Raising a lower bound for paired electrons, a few operators at a time: 4 electrons in 4 orbitals of the anion [CH2-]N=S with its C–N bond stretched to 1.75 Å

The anion CH₂NS⁻ (SMILES [CH2-]N=S), with its C–N bond stretched from 1.27 to 1.75 Å. Bond lengths in Å: N–S 1.66. We keep 4 electrons in 4 localized RHF/6-31G* orbitals, and freeze the other 28. Filled in the mean field: 1 = σ(C–N), 2 = π(C–N). Empty: 3 = π*(C–N–S), 4 = σ*(C–N).

We keep only the states in which every orbital is empty or holds a pair (seniority zero), so that each orbital is a pseudospin. Let b_p remove the pair from orbital p, and n_p = b_p†b_p. Operators on different orbitals commute, b_p b_p = 0 and b_p b_p† = 1 − n_p. Then H = Σ ε_p n_p + Σ_(p<q) [V_pq n_p n_q + K_pq (b_p†b_q + b_q†b_p)], where ε is the energy of a pair, V the repulsion of two pairs and K the exchange integral. It is defined by these rounded values, in millihartree, and any others are zero.
ε1 = −3159, ε2 = −2327, ε3 = −1996, ε4 = −2030
V12 = 1681, V13 = 1775, V14 = 2008, V23 = 1314, V24 = 1747, V34 = 1775
K12 = 37, K13 = 19, K14 = 170, K23 = 132, K24 = 23, K34 = 25

E₀ is the lowest energy of this H for 2 pairs. Leaving out states can only raise the energy, so a lower bound for this H is not one for the whole active space. ⟨H⟩ is linear in the moments, the expectation values of normal-ordered products. As H is real, we can take the state to be real, so that a product and its adjoint have the same moment. Minimizing ⟨H⟩ over all values of the moments that meet a chosen set of necessary conditions is a semidefinite program, and gives a lower bound (the moment or sum-of-squares hierarchy, or bootstrap).

The conditions that we impose are:
- Products of occupations have the moments of some probability distribution over determinants with 2 pairs. Any other moment has the box bounds ±0.5.
- The square O†O has ⟨O†O⟩ ≥ 0 for every real combination O of the operators in a chosen basis, so that their moment matrix ⟨A†B⟩ is positive semidefinite. The basis can hold products of b, b† and n on up to two orbitals. The matrix has a block for each change in the number of pairs: b (with nb), b† (with nb†), b†b (with 1, n and nn), bb and b†b†. A moment enters the program when it first appears in H or in a condition, so a larger basis can bring new unknowns. So we test a candidate on the known part of its matrix, leaving out the operators whose products with it are new moments.

This H is small enough to diagonalize, so we do that first. To make a trial state, we take the main kets of the exact lowest state, and optimize and round their amplitudes. This trial state, which we don't normalize, gives an upper bound. Its kets list the orbitals that hold a pair.
ψ = 50|1 2⟩ − 14|1 3⟩ − 7|2 4⟩ + 2|3 4⟩
Its energy is U ≈ −3866.457, and its correlation energy, counted from its first ket, is 61. The orbitals hold 1.96, 1.85, 0.15 and 0.04 electrons. By the gap we mean U minus the lower bound, and by a gain or loss a rise or fall of the lower bound. We also use E₀ to judge our progress and decide when to stop.

We start with these operators in the basis:
Block b: b1, b2, b3, b4
The bound is then −3914.6.

At each step we look for single operators or small groups that would rule out the current minimizer, and shortlist them, mainly by cheap estimates that use ψ. We try each candidate by solving again, and keep the one that raises the bound most per operator. Those that we show or work through are picked afterwards: the winner, and a sample that favours large gains and violations. Choices are made before rounding, and ties or very near ties are broken arbitrarily. Gains, losses and computed bounds follow from the rounded gaps, so a very small gain or loss shows as zero. Moments, matrix entries, weights and other diagnostics are each rounded from unrounded values, so they can disagree in the last digits, or show as zero when small. Numbers are computed in floating point unless they are called proved. Proved bounds are rounded outwards, and the windows between them come from the printed numbers, as do percentages. By the minimizer we mean the optimal moments, taken near their analytic centre if they aren't unique.

The dual solution is a certificate: it writes ⟨H⟩ as the bound plus nonnegative terms, such as weighted squares. A term's slack is its value in ψ, so the slacks add up to the gap and show where the bound, or ψ, falls short. In a tight certificate, an operator's square can therefore have a large weight only if the operator nearly annihilates ψ. A certificate's split into squares isn't unique, so squares that we quote in different places can come from different splits.

Step 1. The gap is 48.1. We try 22 candidates, and show 8.
Terms with most slack, taking at most one from each block: 55(0.5 + ⟨b1†b2⟩) has 28; 577⟨n2n4⟩ has 10; the square of b4 + 0.26 b1 + 0.2 b3 + 0.08 b2 with weight 638 has 10.
(a) The minimizer has ⟨b1†b2⟩ = −0.5 (0.00 in ψ; coefficient 74 in ⟨H⟩, counting every term with this moment), ⟨n1⟩ = 1, ⟨n2⟩ = 0.88 and ⟨n1n2⟩ = 0.88. For O = b2 − 0.9 n1b2 + 0.4 b1,
⟨O†O⟩ = ⟨n2⟩ + 0.81⟨n1n2⟩ + 0.16⟨n1⟩ − 1.8⟨n1n2⟩ + 0.8⟨b1†b2⟩ = 0.88 + 0.71 + 0.16 − 1.58 − 0.40 = −0.23, against 0.18 in ψ.
Adding n1b2 would bring in the new moments ⟨n1b2†b3⟩ and ⟨n1b2†b4⟩. It gains 25.5.
(b) For O = b1†b2 + 0.7 n1 − 0.5 n1n2,
⟨O†O⟩ = [⟨n2⟩ − ⟨n1n2⟩] + 0.49⟨n1⟩ + 0.25⟨n1n2⟩ + 1.4⟨b1†b2⟩ − 0.7⟨n1n2⟩ = 0.00 + 0.49 + 0.22 − 0.70 − 0.62 = −0.61, against 0.089 in ψ.
Adding n1, b1†b2 and n1n2 would constrain ⟨b1†b2⟩, whose box-bound term has slack 27.5. They gain 27.3.
Gains from other candidates: the constant, b1†b2 and n2 → 27.3; n1 and b1†b2 → 25.5; b1†, b2† and n2b1† → 27.3; b1† and n1b2† → 27.3; b2† and n2b1† → 27.3; n1b2† and n2b1† → 27.3.
We keep n1b2. To see why n1b2 and b2 go together, note that n1b2|1 2⟩ = b2|1 2⟩. So this ket of ψ is annihilated by n1b2 − b2. Its square averages to 0.018 in ψ, against 0.91 for n1b2 alone. The new certificate has n1b2 in the square of b2 − n1b2 + 0.07 b1, with weight 379.

If a square averages to −v at the minimizer, forcing it up to zero should raise the bound by about kv²/2, where k is its stiffness. A new operator often gains more than that, since it allows other squares too. One extra solve gives the stiffness of every square: 1/k = gᵀ(∇²Φ)⁻¹g, where g is the gradient of that average with respect to the independent moments, and Φ = −μ Σ log det is the interior-point solver's barrier, summed over the blocks and scalar inequalities, at the central path's point with μ = gap/200. These estimates can be a poor guide, so we leave them out at steps where box bounds account for much of the gap, and out of a step's table, or its set of worked examples, if that has an estimate far above the gap.

Step 2. The gap is 22.55. We try 22 candidates, and show 11.
Terms with most slack: the square of b4 + 0.78 b2 − 0.7 n1b2 + 0.31 b1 + … with weight 348 has 14; 200⟨n2n4⟩ has 3.6.
(a) The minimizer has ⟨n1n4⟩ = 0.065 (0.00 in ψ), ⟨b1†b4⟩ = −0.25 (−0.14 in ψ; coefficient 340 in ⟨H⟩), ⟨n1⟩ = 0.99 and ⟨n4⟩ = 0.065. For O = b4 − 0.6 n1b4 + 0.2 b1,
⟨O†O⟩ = ⟨n4⟩ + 0.36⟨n1n4⟩ + 0.04⟨n1⟩ − 1.2⟨n1n4⟩ + 0.4⟨b1†b4⟩ = 0.065 + 0.023 + 0.040 − 0.078 − 0.100 = −0.050, against 0.0035 in ψ.
Adding n1b4 would bring in the new moment ⟨n1b3†b4⟩, and give the enlarged matrix the lowest eigenvalue −0.038, whose eigenvector's square has stiffness 16000, which suggests a gain of 12. It gains 13.25.
(b) For O = b1† + n4b1† + 0.5 n1b4†,
⟨O†O⟩ = [1 − ⟨n1⟩] + [⟨n4⟩ − ⟨n1n4⟩] + 0.25[⟨n1⟩ − ⟨n1n4⟩] + 2[⟨n4⟩ − ⟨n1n4⟩] + 2⟨b1†b4⟩ = 0.01 + 0.00 + 0.23 + 0.00 − 0.50 = −0.26, against 0.047 in ψ.
Adding b1†, n1b4† and n4b1† would give eigenvalue −0.12 and stiffness 1500, so we expect 11. They gain 13.26.
(c) For O = b1†b4 + 0.2 n1,
⟨O†O⟩ = [⟨n4⟩ − ⟨n1n4⟩] + 0.04⟨n1⟩ + 0.4⟨b1†b4⟩ = 0.000 + 0.040 − 0.100 = −0.060, against 0.0035 in ψ.
Adding n1 and b1†b4 would give eigenvalue −0.061 and stiffness 6400, so we expect 12. They gain 13.25.
Gains from other candidates: b1†b2 and b1†b4 → 2.00; n1b3 → 0.62; b1† and b4† → 7.43; b1†, b4† and n1b2† → 17.28; b1†, b4† and n4b1† → 13.26; b1†, n1b2† and n1b4† → 17.55; b1† and n1b4† → 7.69; n1b4† and n4b1† → 13.26.
We keep n1b4. The new certificate has n1b4 in the square of n1b4 − 0.61 b4 − 0.1 b1 + …, with weight 1705.

Step 3. The gap is 9.30. We try 23 candidates, and show 10.
Terms with most slack: the square of b2 − 0.92 n1b2 + 0.48 b4 − 0.46 n1b4 + … with weight 203 has 8.4.
(a) The minimizer has ⟨b1†b2⟩ = −0.16 (0.00 in ψ; coefficient 74 in ⟨H⟩), ⟨n1⟩ = 0.98, ⟨n2⟩ = 0.93 and ⟨n1n2⟩ = 0.902. For O = b1†b2 + 0.7 n1 − 0.6 n1n2,
⟨O†O⟩ = [⟨n2⟩ − ⟨n1n2⟩] + 0.49⟨n1⟩ + 0.36⟨n1n2⟩ + 1.4⟨b1†b2⟩ − 0.84⟨n1n2⟩ = 0.028 + 0.480 + 0.325 − 0.224 − 0.758 = −0.149, against 0.062 in ψ.
Adding n1, b1†b2 and n1n2 would give eigenvalue −0.081 and stiffness 7000, so we expect 23, except that a gain can't exceed the gap. They gain 6.23.
(b) For O = b2 + 0.9 b1 − 0.9 n1b2 − 0.8 n2b1,
⟨O†O⟩ = ⟨n2⟩ + 0.81⟨n1⟩ + 1.45⟨n1n2⟩ + 1.8⟨b1†b2⟩ − 3.24⟨n1n2⟩ = 0.930 + 0.794 + 1.308 − 0.288 − 2.922 = −0.178, against 0.094 in ψ.
Adding n2b1 would bring in the new moments ⟨n2b1†b3⟩ and ⟨n2b1†b4⟩, and give eigenvalue −0.056 and stiffness 12000, so we expect 19, except that a gain can't exceed the gap. It gains 6.23.
Gains from other candidates: b1†, b2† and b3† → 7.33; b1†, b2† and b4† → 7.18; b1†, b2† and n1b3† → 7.33; b1†, b3† and n1b2† → 8.37; b1†, n1b2† and n2b1† → 6.23; b1†, n1b2† and n1b4† → 7.24; n1b2† and n2b1† → 6.23; b1†b2† and b1†b4† → 4.88.
We keep n2b1. Note that n2b1|1 2⟩ = b1|1 2⟩. So this ket of ψ is annihilated by n2b1 − b1. Its square averages to 0.071 in ψ, against 0.91 for n2b1 alone. The new certificate has n2b1 in the square of b2 − n1b2 + 0.51 b1 − 0.51 n2b1, with weight 57.

Step 4. The gap is 3.07. We try 25 candidates, and show 7.
(a) The minimizer has ⟨b1†b2⟩ = −0.040 (0.00 in ψ; coefficient 74 in ⟨H⟩), ⟨n1⟩ = 0.979, ⟨n2⟩ = 0.920, ⟨n1n2⟩ = 0.900, ⟨n1n4⟩ = 0.00, ⟨n1b2†b4⟩ = −0.02 and ⟨n2b1†b4⟩ = −0.13. For O = n2b1† + 0.5 n1b2† + 0.1 n1b4†,
⟨O†O⟩ = [⟨n2⟩ − ⟨n1n2⟩] + 0.25[⟨n1⟩ − ⟨n1n2⟩] + 0.01[⟨n1⟩ − ⟨n1n4⟩] + ⟨b1†b2⟩ + 0.2⟨n2b1†b4⟩ + 0.1⟨n1b2†b4⟩ = 0.0200 + 0.0198 + 0.0098 − 0.0400 − 0.0260 − 0.0020 = −0.0184, against 0.020 in ψ.
Adding n1b2†, n2b1† and n1b4† would give eigenvalue −0.016 and stiffness 36000, so we expect 4.6, except that a gain can't exceed the gap. They gain 1.54.
(b) The minimizer has ⟨n1b2†b4⟩ = −0.0218 (0.000 in ψ; coefficient 0 in ⟨H⟩), ⟨n2⟩ = 0.9204 (0.927 in ψ), ⟨n4⟩ = 0.021, ⟨n1n2⟩ = 0.89987, ⟨n2n4⟩ = 0.02056, ⟨b2†b4⟩ = −0.0162 and ⟨n1n2n4⟩ = 0. For O = b2 − n1b2 − n4b2 − 0.3 b4,
⟨O†O⟩ = ⟨n2⟩ + ⟨n1n2⟩ + ⟨n2n4⟩ + 0.09⟨n4⟩ − 2⟨n1n2⟩ − 2⟨n2n4⟩ − 0.6⟨b2†b4⟩ + 2⟨n1n2n4⟩ + 0.6⟨n1b2†b4⟩ = 1.84272 (diagonal) − 1.84422 (cross terms) = −0.00150, against 0.0017 in ψ.
Adding n4b2 would bring in the new moments ⟨n4b1†b2⟩ and ⟨n4b2†b3⟩, and give eigenvalue −0.0026 and stiffness 360000, so we expect 1.2. It gains 0.84.
Gains from other candidates: n1b3 → 0.01; b1†, b2† and n2b3† → 1.07; b1†, n1b2† and n1b3† → 2.25; b2†, n2b1† and n2b3† → 1.35; b1b2 and b2b3 → 0.20.
We keep n4b2.

Step 5. The gap is 2.227. We try 22 candidates, and show 10.
Terms with most slack: the square of b4 − 0.95 n1b4 + 0.3 b2 + 0.24 b3 + … with weight 727 has 1.0; 14⟨n2n4⟩ has 0.24.
(a) The minimizer has ⟨n1n3⟩ = 0.055 (0.071 in ψ), ⟨n1b2†b3⟩ = −0.263 (−0.255 in ψ; coefficient 0 in ⟨H⟩) and ⟨n1n2⟩ = 0.92. For O = n1b3 + 0.3 n1b2,
⟨O†O⟩ = ⟨n1n3⟩ + 0.09⟨n1n2⟩ + 0.6⟨n1b2†b3⟩ = 0.055 + 0.083 − 0.158 = −0.020, against 0.0004 in ψ.
Adding n1b3 would bring in the new moment ⟨n1n4b2†b3⟩, and give eigenvalue −0.030 and stiffness 5800, so we expect 2.6, except that a gain can't exceed the gap. It gains 0.494.
(b) The minimizer has ⟨n1n2⟩ = 0.923 (0.909 in ψ) and ⟨n1⟩ = 0.979. For O = n1b2† + 0.3 n1b3†,
⟨O†O⟩ = [⟨n1⟩ − ⟨n1n2⟩] + 0.09[⟨n1⟩ − ⟨n1n3⟩] + 0.6⟨n1b2†b3⟩ = 0.0560 + 0.0832 − 0.1578 = −0.0186, against 0.0004 in ψ.
Adding n1b2† and n1b3† would give eigenvalue −0.018 and stiffness 15000, so we expect 2.4, except that a gain can't exceed the gap. They gain 0.479.
(c) The minimizer has ⟨n2n4⟩ = 0 (0.018 in ψ) and ⟨n2b1†b4⟩ = −0.14. For O = n2b4 + 0.1 n2b1,
⟨O†O⟩ = ⟨n2n4⟩ + 0.01⟨n1n2⟩ + 0.2⟨n2b1†b4⟩ = 0.0000 + 0.0092 − 0.0280 = −0.0188, against 0.0015 in ψ.
Adding n2b4 would bring in the new moment ⟨n2b3†b4⟩, and give eigenvalue −0.031 and stiffness 6300, so we expect 3.0, except that a gain can't exceed the gap. It gains 0.516.
Gains from other candidates: b1†b2 and b4†b2 → 0.506; b2†b1 and b3†b1 → 0.479; b3†b2 and n1n3 → 0.461; n4b3 → 0.513; n1b2† and n2b3† → 0.448; b1b2 and b1b3 → 0.494; b2†b4† and b3†b4† → 0.493.
We keep n2b4. Note that n2b4|2 4⟩ = n2b1|1 2⟩. These kets have amplitudes −7 and 50 in ψ, so they cancel in n2b4 + 0.14 n2b1. Its square averages to 0 in ψ, against 0.018 for n2b4 alone. The new certificate has n2b4 in the square of n2b4 − 0.49 b4 + 0.49 n1b4 + 0.14 n2b1 + …, with weight 2338.

Step 6. The gap is 1.711. We try 23 candidates, and show 10.
(a) The minimizer has ⟨n4b1†b2⟩ = −0.022 (0.000 in ψ; coefficient 0 in ⟨H⟩), ⟨n1n4⟩ = 0.001 and ⟨n2n4⟩ = 0.018. For O = n4b1 + 0.7 n4b2,
⟨O†O⟩ = ⟨n1n4⟩ + 0.49⟨n2n4⟩ + 1.4⟨n4b1†b2⟩ = 0.001 + 0.009 − 0.031 = −0.021, against 0.0087 in ψ.
Adding n4b1 would bring in the new moment ⟨n4b1†b3⟩, and give eigenvalue −0.018 and stiffness 1700, so we expect 0.28. It gains 0.464.
(b) The minimizer has ⟨n1n2⟩ = 0.91, ⟨n1b2†b4⟩ = −0.02 and ⟨n2b1†b4⟩ = −0.13. For O = b1b4 + b2b4 + 0.2 b1b2,
⟨O†O⟩ = ⟨n1n4⟩ + ⟨n2n4⟩ + 0.04⟨n1n2⟩ + 2⟨n4b1†b2⟩ + 0.4⟨n1b2†b4⟩ + 0.4⟨n2b1†b4⟩ = 0.001 + 0.018 + 0.036 − 0.044 − 0.008 − 0.052 = −0.049, against 0.0033 in ψ.
Adding b1b2, b1b4 and b2b4 would give eigenvalue −0.024 and stiffness 2600, so we expect 0.75. They gain 0.830.
(c) The minimizer has ⟨b1†b2⟩ = −0.026 (0.000 in ψ; coefficient 74 in ⟨H⟩), ⟨n2b1†b3⟩ = −0.030 (0.000 in ψ; coefficient 0 in ⟨H⟩), ⟨n1⟩ = 0.980, ⟨n2⟩ = 0.924, ⟨n1n2⟩ = 0.905, ⟨n1n3⟩ = 0.07 and ⟨n1b2†b3⟩ = −0.258. For O = n1b2† + 0.8 n2b1† + 0.3 n1b3†,
⟨O†O⟩ = [⟨n1⟩ − ⟨n1n2⟩] + 0.64[⟨n2⟩ − ⟨n1n2⟩] + 0.09[⟨n1⟩ − ⟨n1n3⟩] + 1.6⟨b1†b2⟩ + 0.6⟨n1b2†b3⟩ + 0.48⟨n2b1†b3⟩ = 0.075 + 0.012 + 0.082 − 0.042 − 0.155 − 0.014 = −0.042, against 0.012 in ψ.
Adding n1b2†, n2b1† and n1b3† would give eigenvalue −0.024 and stiffness 3200, so we expect 0.92. They gain 0.918.
Gains from other candidates: b1†b2, b4†b2 and n1n4 → 0.829; n3b1 → 0.071; b1†, n1b2† and n1b3† → 0.935; b1†, n1b2† and n2b3† → 0.794; b2†, n2b1† and n2b3† → 0.961; n2b1†, n2b4† and n4b2† → 0.754; b1b4 and b2b4 → 0.464.
We keep n4b1. The new certificate has n4b1 in the square of n4b1 − 0.96 b4 + 0.96 n1b4 + 0.96 n2b4 + …, with weight 176.

Step 7. The gap is 1.247. We try 22 candidates, and show 8.
Terms with most slack: the square of b3 + 0.56 n1b4 + 0.45 b2 − 0.16 n4b2 + … with weight 346 has 0.60.
(a) The minimizer has ⟨n1b2†b4⟩ = −0.027 (0.000 in ψ; coefficient 0 in ⟨H⟩), ⟨n4b1†b2⟩ = −0.0037 (0.000 in ψ; coefficient 0 in ⟨H⟩), ⟨n1⟩ = 0.98, ⟨n4⟩ = 0.0200, ⟨n1n4⟩ = 0.001, ⟨n2n4⟩ = 0.018 and ⟨b1†b4⟩ = −0.137. For O = n4b1† + 0.9 n4b2† + 0.2 n1b4†,
⟨O†O⟩ = [⟨n4⟩ − ⟨n1n4⟩] + 0.81[⟨n4⟩ − ⟨n2n4⟩] + 0.04[⟨n1⟩ − ⟨n1n4⟩] + 1.8⟨n4b1†b2⟩ + 0.4⟨b1†b4⟩ + 0.36⟨n1b2†b4⟩ = 0.0190 + 0.0016 + 0.0392 − 0.0067 − 0.0548 − 0.0097 = −0.0114, against 0.0047 in ψ.
Adding n1b4†, n4b1† and n4b2† would give eigenvalue −0.0066 and stiffness 20000, so we expect 0.44. They gain 0.361.
(b) The minimizer has ⟨b1†b3⟩ = −0.030 (0.000 in ψ; coefficient 38 in ⟨H⟩) and ⟨b1†b2⟩ = −0.010 (0.000 in ψ; coefficient 74 in ⟨H⟩). For A = b1†b4†, B = b2†b4† and C = b3†b4†,
⟨A†A⟩ = 1 − ⟨n1⟩ − ⟨n4⟩ + ⟨n1n4⟩ = 0.000
⟨A†B⟩ = ⟨b1†b2⟩ − ⟨n4b1†b2⟩ = −0.006, ⟨B†B⟩ = 1 − ⟨n2⟩ − ⟨n4⟩ + ⟨n2n4⟩ = 0.074
⟨A†C⟩ = ⟨b1†b3⟩ − ⟨n4b1†b3⟩ = −0.031, ⟨B†C⟩ = ⟨b2†b3⟩ − ⟨n4b2†b3⟩ = −0.258, ⟨C†C⟩ = 1 − ⟨n3⟩ − ⟨n4⟩ + ⟨n3n4⟩ = 0.91
So O = A + 0.9B + 0.3C has ⟨O†O⟩ = −0.027, against 0.0021 in ψ.
Adding b1†b4†, b2†b4† and b3†b4† would give eigenvalue −0.014 and stiffness 6300, so we expect 0.62. They gain 0.644.
(c) The minimizer has ⟨n2b1†b3⟩ = −0.031 (0.000 in ψ; coefficient 0 in ⟨H⟩), ⟨n1n2⟩ = 0.91 and ⟨n2n3⟩ = 0.00049. For O = n2b3 + 0.03 n2b1,
⟨O†O⟩ = ⟨n2n3⟩ + 0.0009⟨n1n2⟩ + 0.06⟨n2b1†b3⟩ = 0.00049 + 0.00082 − 0.00186 = −0.00055, against 0.00082 in ψ.
Adding n2b3 would bring in the new moments ⟨n2n4b1†b3⟩ and ⟨n1n2b3†b4⟩, and give eigenvalue −0.00087 and stiffness 54000, so we expect 0.020. It gains 0.020.
Gains from other candidates: b1†b2, b4†b2 and n1n4 → 0.366; b4†, n4b1† and n4b2† → 0.349; n2b1†, n2b4† and n4b2† → 0.296; b1b2, b1b4 and b2b4 → 0.366; b1†b2†, b1†b3† and b1†b4† → 0.495.
We keep b1†b4†, b2†b4† and b3†b4†. Note that b2†b4†|1 3⟩ = b3†b4†|1 2⟩. These kets have amplitudes −14 and 50 in ψ, so they cancel in b2†b4† + 0.28 b3†b4†. Its square averages to 0 in ψ, against 0.071 for b2†b4† alone. The new certificate has b3†b4† in the square of b1†b4† + 0.61 b2†b4† + 0.18 b3†b4†, with weight 68, and its cross terms with b3†b4† supply 25 of the coefficient 38 of ⟨b1†b3⟩ in ⟨H⟩.

Step 8. The gap is 0.603. We try 23 candidates, and show 11.
Slack in each block or other part of the certificate, leaving out any that rounds to zero: b 0.59, b†b† 0.01.
Terms with most slack: the square of n1b4 + 0.14 b3 + 0.04 b2 + 0.03 n1b2 + … with weight 523 has 0.44.
(a) The minimizer has ⟨n1b2†b4⟩ = −0.027 (0.000 in ψ; coefficient 0 in ⟨H⟩), ⟨n4b1†b2⟩ = −0.0038 (0.000 in ψ; coefficient 0 in ⟨H⟩), ⟨n1⟩ = 0.98, ⟨n4⟩ = 0.0202, ⟨n1n4⟩ = 0.001, ⟨n2n4⟩ = 0.018 and ⟨b1†b4⟩ = −0.138. For O = b1†b4 + 0.9 b2†b4 + 0.2 n1,
⟨O†O⟩ = [⟨n4⟩ − ⟨n1n4⟩] + 0.81[⟨n4⟩ − ⟨n2n4⟩] + 0.04⟨n1⟩ + 1.8⟨n4b1†b2⟩ + 0.4⟨b1†b4⟩ + 0.36⟨n1b2†b4⟩ = 0.0192 + 0.0018 + 0.0392 − 0.0068 − 0.0552 − 0.0097 = −0.0115, against 0.0047 in ψ.
Adding n1, b1†b4 and b2†b4 would give eigenvalue −0.0067 and stiffness 20000, so we expect 0.45. They gain 0.361.
(b) The minimizer has ⟨n2⟩ = 0.925, ⟨n1n2⟩ = 0.907 and ⟨n2b1†b4⟩ = −0.127. For O = b1†b2 + n1n4 + 0.2 b4†b2,
⟨O†O⟩ = [⟨n2⟩ − ⟨n1n2⟩] + ⟨n1n4⟩ + 0.04[⟨n2⟩ − ⟨n2n4⟩] + 2⟨n4b1†b2⟩ + 0.4⟨n2b1†b4⟩ + 0.4⟨n1b2†b4⟩ = 0.0180 + 0.0010 + 0.0363 − 0.0076 − 0.0508 − 0.0108 = −0.0139, against 0.0033 in ψ.
Adding b1†b2, b4†b2 and n1n4 would give eigenvalue −0.0074 and stiffness 19000, so we expect 0.52. They gain 0.368.
Gains from other candidates: b1†b2, b4†b2 and n4 → 0.278; n3b1 → 0.006; b1†, b4† and n4b2† → 0.350; b1†, n2b4† and n4b2† → 0.268; b4†, n4b1† and n4b2† → 0.366; b4†, n4b1† and n4b3† → 0.220; n2b1†, n1b4† and n4b2† → 0.265; n1b4†, n4b1† and n4b2† → 0.363; b1b2, b1b4 and b2b4 → 0.368.
We keep b1†b2, b4†b2 and n1n4. The new certificate has b4†b2 in the square of n1n4 + 0.05 b1†b2 + 0.023 b4†b2, with weight 683.

With 12 operators added, the bound is −3866.692 and the gap is 0.235. We stop here, because little is left to gain in this way.

Gains from completing one block: b†b → 0.007; b → 0.007; b† → 0.007; bb → 0.007; b†b† → 0.007.
Putting every allowed operator into the basis would leave a gap of 0.228.

To see which of the first 7 choices still matter, we take each out of the final basis in turn:
operators | gain when added | loss if removed now
n1b2 | 25.5 | 0.019
n1b4 | 13.25 | 1.376
n2b1 | 6.23 | 0.016
n4b2 | 0.84 | 0.617
n2b4 | 0.516 | 0.002
n4b1 | 0.464 | 0.647
b1†b4†, b2†b4†, b3†b4† | 0.644 | 0.646

For a proof in whole numbers, we take the conditions that we chose, and leave out operators or split blocks wherever that loses little. We then search for whole numbers near their sum-of-squares certificate for 10⟨H⟩, by lattice reduction and simulated annealing. Each Gram matrix Z below is given by its lower triangle. It is positive semidefinite, since in Gaussian elimination every pivot is positive, and so Σ Z_AB ⟨A†B⟩ ≥ 0.

n1n4: 3142
b1†b2: 525 362
b4†b2: 129 57 10
Pivots: 3142, 274, 0.12

n1b4: 13912
b4: −12165 11773
b3: 0 250 4372
n4b1: 1778 −1739 111 2047
b2: −232 230 1248 95 1712
n1b2: 250 −147 0 −69 −1354 1353
n4b2: 370 −298 72 −250 −1280 1299 1279
b1: −1754 1700 79 −239 0 24 0 249
n2b1: 56 −57 0 0 41 −41 −38 −11 3
Pivots: 13912, 1136, 4317, 1785, 1346, 0.05, 2.6, 1.2, 0.005

b1†b4†: 1795
b2†b4†: 370 247
b3†b4†: 111 72 21
Pivots: 1795, 171, 0.004

Subtract the averages of all these from 10⟨H⟩. For example, these coefficients of 10⟨H⟩ split as follows:
⟨b1†b2⟩: 740 = 740 (b†b†)
⟨b1†b3⟩: 380 = 158 (b) + 222 (b†b†)
⟨b1†b4⟩: 3400 = 3400 (b)
⟨b2†b3⟩: 2640 = 2496 (b) + 144 (b†b†)
⟨b2†b4⟩: 460 = 460 (b)
⟨b3†b4⟩: 500 = 500 (b)
The part of the remainder that has only occupations is −2063 − 30044⟨n1⟩ − 25107⟨n2⟩ − 24311⟨n3⟩ − 30010⟨n4⟩ + 18546⟨n1n2⟩ + 17750⟨n1n3⟩ + 23992⟨n1n4⟩ + 13140⟨n2n3⟩ + 18514⟨n2n4⟩ + 17729⟨n3n4⟩ − 2598⟨n1n2n4⟩.
Its values on determinants are −38668 on n1n2, −38668 on n1n3, −38666 on n2n4, −38655 on n3n4, −38341 on n2n3 and −38125 on n1n4.
Every other moment cancels.
So E₀ ≥ −38668/10. The computed bound was −3866.692, so this shorter proof gives up 0.108.

With the trial state, we have proved −3866.800 ≤ E₀ ≤ −3866.456, a window of 0.344, or 0.56% of ψ's correlation energy. Our earlier diagonalization gave E₀ ≈ −3866.685, so the lower bound is off by 0.115 and the upper by 0.229.